Charge transfer with three strictly correlated electrons on 6 sites of a simple cubic lattice

A finite lattice model has three electrons, at most one per site. The sites are A (0,1,0), B (0,0,1), C (1,0,1), D (0,1,1), E (1,1,1), F (1,0,2). The softened Coulomb pair energy 200/√(r² + 1) is rounded to w = 141, 115, 100, 76 at squared distances r² = 1, 2, 3, 6. For 0 ≤ x ≤ 0.85 the mean occupations are ρ = A 0.2, B 0.65, C 0.65, D 0.65, E 0.85 − x, F x. A plan is a mixture of configurations (lists of occupied sites) with these means, and V(x) is the least mean repulsion of any plan.

The pair energies are
    B   C   D   E   F
A 115 100 141 115  76
B     141 141 115 115
C         115 141 141
D             141 100
E                 115

Lower bounds. For a potential u on the sites, let c be the least of repulsion minus summed u over the 20 configurations. Averaging over a plan gives V(x) ≥ c + Σ u_i ρ_i(x), a line of slope u_F − u_E. Each u below is optimal at the stated x, and a configuration that attains c is in brackets.
1. At x = 0, u = (0, 52, 52, 52, 52, 0) has c = 345 − 104 = 241 (ABE) and Σuρ = 145.6 − 52x, so V ≥ 386.6 − 52x.
2. At x = 0.85, u = (0, 91, 91, 50, 39, 50) has c = 306 − 141 = 165 (ABF) and Σuρ = 183.95 + 11x, so V ≥ 348.95 + 11x.
3. Lines 1 and 2 cross at x ≈ 0.60, where u = (0, 41, 41, 50, 39, 0) has c = 345 − 80 = 265 (ABE) and Σuρ = 118.95 − 39x, so V ≥ 383.95 − 39x.
4. Lines 1 and 3 cross at x ≈ 0.20, where u = (0, 41, 52, 41, 41, 0) has c = 356 − 93 = 263 (ABC) and Σuρ = 121.95 − 41x, so V ≥ 384.95 − 41x.

Upper bounds. At both ends, and wherever the highest line changes, a plan attains it:
x = 0: 0.35 CDE + 0.2 ABE + 0.15 BCD + 0.15 BCE + 0.15 BDE costs 0.35·397 + 0.2·345 + 0.15·397 + 0.15·397 + 0.15·397 = 386.6.
Lines 1 and 4, x = 1.65/11 = 0.15: 0.35 CDE + 0.3 BCD + 0.2 ABE + 0.15 BEF costs 0.35·397 + 0.3·397 + 0.2·345 + 0.15·345 = 378.8.
Lines 4 and 3, x = 1/2 = 0.5: 0.35 BEF + 0.3 BCD + 0.2 ACD + 0.15 CDF costs 0.35·345 + 0.3·397 + 0.2·356 + 0.15·356 = 364.45.
Lines 3 and 2, x = 35/50 = 0.7: 0.35 CDF + 0.3 BCD + 0.2 ABF + 0.15 BEF costs 0.35·356 + 0.3·397 + 0.2·306 + 0.15·345 = 356.65.
x = 0.85: 0.35 CDF + 0.2 ABF + 0.15 BCD + 0.15 BCF + 0.15 BDF costs 0.35·356 + 0.2·306 + 0.15·397 + 0.15·397 + 0.15·356 = 358.3.
Mixing neighbouring plans attains it in between, so V is exact throughout. Its greatest sag below its end-to-end chord is 6.64, and relative to that the largest gap was 77% with 2 lines and 8.9% with 3.

At a kink two potentials are optimal, so their difference stops a combination of counts n from fluctuating:
x | slope | in every optimal plan
0.15 | −52 → −41 | n(ACF) = 1
0.5 | −41 → −39 | 9n(D) − 2n(E) − 11n(C) = −2, and also n(CE) = 1
0.7 | −39 → 11 | n(BCF) = 2
For any bias b between −39 and 11, V(x) − bx is least at x = 0.7.